Lattice gas on the 1/5-depleted square lattice, with V₁, V₁′, V₂′, W₁ and W₂

The infinite 1/5-depleted square lattice consists of the integer points (x, y) with x + 2y not divisible by 5, with metric R² = x² + y². Each site has an occupation n = 0 or 1, and H = Σ V nᵢnⱼ + Σ W nᵢnⱼnₖ, counting each pair once, with couplings labelled by symmetry class. W₁ acts on every image of the right triangle (1,0), (0,1), (1,1) (1 per site). W₂ acts on every image of the right triangle (1,0), (2,0), (1,1) (1 per site).

class | R² | example | pairs per site
1 | 1 | (1,0) to (2,0) | 1
1′ | 1 | (0,1) to (1,1) | 1/2
2′ | 2 | (1,0) to (2,1), ends share 2 class-1 neighbours | 1/2

Bound the least energy per site E₀ at each density θ from 0 to 1, for (V₁, V₁′, V₂′, W₁, W₂) = (4, 1, 2, 1, 1), (5, 3, 2, 1, −1), (12, 11, 4, −1, −1), (4, −2, 2, −1, 2) and (4, 1, 1, 1, −1).

With spatial averages θ = ⟨n⟩, P = ⟨nᵢnⱼ⟩ and T = ⟨nᵢnⱼnₖ⟩, the energy per site is E = V₁P₁ + (1/2)V₁′P₁′ + (1/2)V₂′P₂′ + W₁T₁ + W₂T₂. An inequality that holds in every state of a small cluster can be averaged over all the cluster's symmetry images. That makes it a linear constraint on these moments in any configuration, periodic or not. Below, a, b, c, … are the values on a cluster's sites, in order, and brackets give the classes of their pairs. Coexisting domains of two structures attain the chord between their points (θ, E). Kanamori's method proves a chord to be E₀ by writing E minus the chord as a sum of nonnegative terms.

For (4, 1, 2, 1, 1), E = 4P₁ + (1/2)P₁′ + P₂′ + T₁ + T₂. A search of periodic cells suggests these structures, with moments (θ, P₁, P₁′, P₂′, T₁, T₂):
I: the empty lattice; (0, 0, 0, 0, 0, 0); E = 0
II: particles only where 2x − y ≡ 2 mod 5 (4-site cell); (1/4, 0, 0, 0, 0, 0); E = 0
III: particles only where x + y ≡ 0 mod 2 (8-site cell); (1/2, 0, 0, 1/2, 0, 0); E = 1/2
IV: vacancies only where 2x − y ≡ 1, 4, 8, 12 mod 15 (12-site cell); (2/3, 1/3, 1/3, 1/2, 0, 1/6); E = 13/6
V: vacancies only where 2x − y ≡ 4 mod 5 (4-site cell); (3/4, 1/2, 1/2, 1/2, 1/4, 1/4); E = 13/4
VI: the full lattice; (1, 1, 1, 1, 1, 1); E = 15/2

Chord I–II is exact, as E = 4P₁ + (1/2)P₁′ + P₂′ + T₁ + T₂ ≥ 0.
On the square a (1,0), b (2,0), c (1,1), d (2,1) [ab, ac, bd, cd in class 1; ad, bc in 2′], the integer N = a+b+c+d has ⟨N⟩ = 4θ and ⟨N²⟩ = 4θ + 8P₁ + 4P₂′, so (N−1)(N−2) ≥ 0 gives L₁ = 1 − 4θ + 4P₁ + 2P₂′ ≥ 0.
Chord II–III is exact, as E − (2θ − 1/2) = (1/2)L₁ + 2P₁ + (1/2)P₁′ + T₁ + T₂ ≥ 0.
On (0,1), (1,1) [in class 1′], L₂ = ⟨(1−a)(1−b)⟩ = 1 − 2θ + P₁′ ≥ 0.
On (1,0), (2,0) [in class 1], L₃ = ⟨(1−a)(1−b)⟩ = 1 − 2θ + P₁ ≥ 0.
On the right triangle a (1,0), b (2,0), c (1,1) [ac in 1; bc in 2′; abc in T₂], L₄ = ⟨c(1−a)(1−b)⟩ = θ − P₁ − P₂′ + T₂ ≥ 0.
On the sites of L₁, N = a+b+c+d has ⟨N⟩ = 4θ and ⟨N²⟩ = 4θ + 8P₁ + 4P₂′, so (N−2)(N−3) ≥ 0 gives L₅ = 3 − 8θ + 4P₁ + 2P₂′ ≥ 0.
Chord III–IV is exact, as E − (10θ − 9/2) = (1/2)L₂ + L₃ + L₄ + L₅ + T₁ ≥ 0.
On (1,0), (0,1), (1,1) [ac in 1; bc in 1′; abc in T₁], L₆ = ⟨c(1−a)(1−b)⟩ = θ − P₁ − P₁′ + T₁ ≥ 0.
Chord IV–V is exact, as E − (13θ − 13/2) = (3/2)L₂ + 2L₃ + L₄ + L₅ + L₆ ≥ 0.
On (1,0), (2,1) [in class 2′], L₇ = ⟨(1−a)(1−b)⟩ = 1 − 2θ + P₂′ ≥ 0.
Chord V–VI is exact, as E − (17θ − 19/2) = (3/2)L₂ + 6L₃ + L₄ + L₆ + 2L₇ ≥ 0.

So at chemical potential μ the ground state has θ = 1/4 for 0 < μ < 2, θ = 1/2 for 2 < μ < 10, θ = 2/3 for 10 < μ < 13 and θ = 3/4 for 13 < μ < 17. A linear program at fixed θ also bounds E₀, starting from the range that the one-site moment leaves each term alone (Fréchet's inequalities). The table gives its bound at the θ of II, III, IV and V as larger clusters are admitted, and the worst gap there, relative to the 9/8 by which III beats a random arrangement with the same θ, which has E = 13/8.

θ | 1/4 | 1/2 | 2/3 | 3/4 | gap
each term alone (Fréchet) | 0 | 0 | 11/6 | 13/4 | 44%
plus L on ≤ 3 sites | 0 | 0 | 11/6 | 13/4 | 44%
plus L on ≤ 4 sites | 0 | 1/2 | 13/6 | 13/4 | 0

For (5, 3, 2, 1, −1), E = 5P₁ + (3/2)P₁′ + P₂′ + T₁ − T₂. The candidates are:
I: θ = 0, E = 0
II: θ = 1/4, E = 0
III: θ = 1/2, E = 1/2
IV: θ = 2/3, E = 5/2
VI: θ = 1, E = 15/2

On (1,0), (2,0), (1,1) [ac in class 1; abc in T₂], L₈ = ⟨ac(1−b)⟩ = P₁ − T₂ ≥ 0.
Chord I–II is exact, as E = L₈ + 4P₁ + (3/2)P₁′ + P₂′ + T₁ ≥ 0.
Chord II–III is exact, as E − (2θ − 1/2) = (1/2)L₁ + L₈ + 2P₁ + (3/2)P₁′ + T₁ ≥ 0.
On (1,0), (2,0), (1,1) [ab, ac in 1; bc in 2′; abc in T₂], L₉ = ⟨(1−a)(1−b)(1−c)⟩ = 1 − 3θ + 2P₁ + P₂′ − T₂ ≥ 0.
Chord III–IV is exact, as E − (12θ − 11/2) = (3/2)L₂ + 3L₃ + L₉ + T₁ ≥ 0.
Chord IV–VI is exact, as E − (15θ − 15/2) = (5/2)L₂ + 4L₃ + L₆ + L₉ ≥ 0.
So θ = 1/4 for 0 < μ < 2, θ = 1/2 for 2 < μ < 12 and θ = 2/3 for 12 < μ < 15.

For (12, 11, 4, −1, −1), E = 12P₁ + (11/2)P₁′ + 2P₂′ − T₁ − T₂. The candidates are:
I: θ = 0, E = 0
II: θ = 1/4, E = 0
III: θ = 1/2, E = 1
VII: vacancies only at (0,−1), (−1,0), (1,0), (0,1), with periods (4,−2), (2,4) (16-site cell); (3/4, 1/2, 1/2, 1/2, 1/2, 1/4); E = 9
VI: θ = 1, E = 35/2

On (1,0), (0,1), (1,1) [bc in class 1′; abc in T₁], L₁₀ = ⟨bc(1−a)⟩ = P₁′ − T₁ ≥ 0.
Chord I–II is exact, as E = L₈ + L₁₀ + 11P₁ + (9/2)P₁′ + 2P₂′ ≥ 0.
Chord II–III is exact, as E − (4θ − 1) = L₁ + L₈ + L₁₀ + 7P₁ + (9/2)P₁′ ≥ 0.
Chord III–VII is exact, as E − (32θ − 15) = (9/2)L₂ + 8L₃ + (1/2)L₅ + L₉ + L₁₀ ≥ 0.
Chord VII–VI is exact, as E − (34θ − 33/2) = (9/2)L₂ + 10L₃ + L₇ + L₉ + L₁₀ ≥ 0.
So θ = 1/4 for 0 < μ < 4, θ = 1/2 for 4 < μ < 32 and θ = 3/4 for 32 < μ < 34. At θ = 1/2 the linear program's bound, with Fréchet's inequalities always kept, drops from 1 to 1/2 without L₁₀. No other single L matters there.

For (4, −2, 2, −1, 2), E = 4P₁ − P₁′ + P₂′ − T₁ + 2T₂. The candidates are:
I: θ = 0, E = 0
VIII: particles only where 3x + y ≡ 2, 3 mod 10 (8-site cell); (1/4, 0, 1/4, 0, 0, 0); E = −1/4
IX: particles only where 2x − y ≡ 2, 3 mod 5 (4-site cell); (1/2, 0, 1/2, 1/2, 0, 0); E = 0
X: vacancies only where 3x + y ≡ 1, 4 mod 10 (8-site cell); (3/4, 1/2, 3/4, 1/2, 1/2, 1/4); E = 7/4
VI: θ = 1, E = 5

On (1,0), (0,1), (1,1) [ac in class 1; abc in T₁], L₁₁ = ⟨ac(1−b)⟩ = P₁ − T₁ ≥ 0.
Chord I–VIII is exact, as E + θ = L₆ + 2L₁₁ + 3P₁ + P₂′ + 2T₂ ≥ 0.
Chord VIII–IX is exact, as E − (θ − 1/2) = (1/2)L₁ + L₆ + 2L₁₁ + P₁ + 2T₂ ≥ 0.
On the square a (1,0), b (2,0), c (1,1), d (2,1), add these lines, whose means follow the arrows:
  a + b + c + d → 4θ
  −2(ab + ac + bd + cd) → −8P₁
  −2(ad + bc) → −4P₂′
  3(abc + abd + acd + bcd) → 12T₂
Over 2⁴ states the least sum is 0, so L₁₂ = θ − 2P₁ − P₂′ + 3T₂ ≥ 0.
Chord IX–X is exact, as E − (7θ − 7/2) = L₃ + (5/6)L₅ + L₆ + 2L₁₁ + (2/3)L₁₂ ≥ 0.
Chord X–VI is exact, as E − (13θ − 8) = 5L₃ + 2L₄ + L₆ + 3L₇ + 2L₁₁ ≥ 0.
So θ = 1/4 for −1 < μ < 1, θ = 1/2 for 1 < μ < 7 and θ = 3/4 for 7 < μ < 13. At θ = 1/2 the linear program's bound drops from 0 to −1/2 without L₁₁. No other single L matters there.

For (4, 1, 1, 1, −1), E = 4P₁ + (1/2)P₁′ + (1/2)P₂′ + T₁ − T₂. The candidates are:
I: θ = 0, E = 0
II: θ = 1/4, E = 0
III: θ = 1/2, E = 1/4
XI: vacancies only at (1,0), (3,0), (0,1), (2,1), (1,3), (0,4), with periods (4,−2), (2,4) (16-site cell); (5/8, 1/4, 1/4, 5/8, 0, 1/4); E = 19/16
XII: vacancies only where 3x + y ≡ 2, 8 mod 10 (8-site cell); (3/4, 1/2, 1/2, 3/4, 1/4, 1/2); E = 19/8
VI: θ = 1, E = 5

Chord I–II is exact, as E = L₈ + 3P₁ + (1/2)P₁′ + (1/2)P₂′ + T₁ ≥ 0.
Chord II–III is exact, as E − (θ − 1/4) = (1/4)L₁ + L₈ + 2P₁ + (1/2)P₁′ + T₁ ≥ 0.
Chord III–XI is exact, as E − ((15/2)θ − 7/2) = (1/2)L₂ + (5/2)L₃ + (1/2)L₈ + (1/2)L₉ + T₁ ≥ 0.
On a (0,−1), b (1,−1), c (1,0), d (2,0), e (−1,1), f (0,1), g (1,1), k (0,2), add:
  −(b + f) → −2θ
  ef → P₁
  −(bc + fg) → −2P₁′
  bf − ae → 0, in a further class 4, with R² = 5
  abc + bcd + cfg + fgk → 4T₁
  −(cdg + efk) → −2T₂
Over 2⁸ states the least sum is −2, so L₁₃ = 2 − 2θ + P₁ − 2P₁′ + 4T₁ − 2T₂ ≥ 0.
Chord XI–XII is exact, as E − ((19/2)θ − 19/4) = L₂ + (11/4)L₃ + (1/2)L₉ + (1/4)L₁₃ ≥ 0.
Chord XII–VI is exact, as E − ((21/2)θ − 11/2) = (3/2)L₂ + (7/2)L₃ + L₆ + (1/2)L₈ + (1/2)L₉ ≥ 0.
So θ = 1/4 for 0 < μ < 1, θ = 1/2 for 1 < μ < 15/2, θ = 5/8 for 15/2 < μ < 19/2 and θ = 3/4 for 19/2 < μ < 21/2.

The searches whose results were kept took 0.4 s.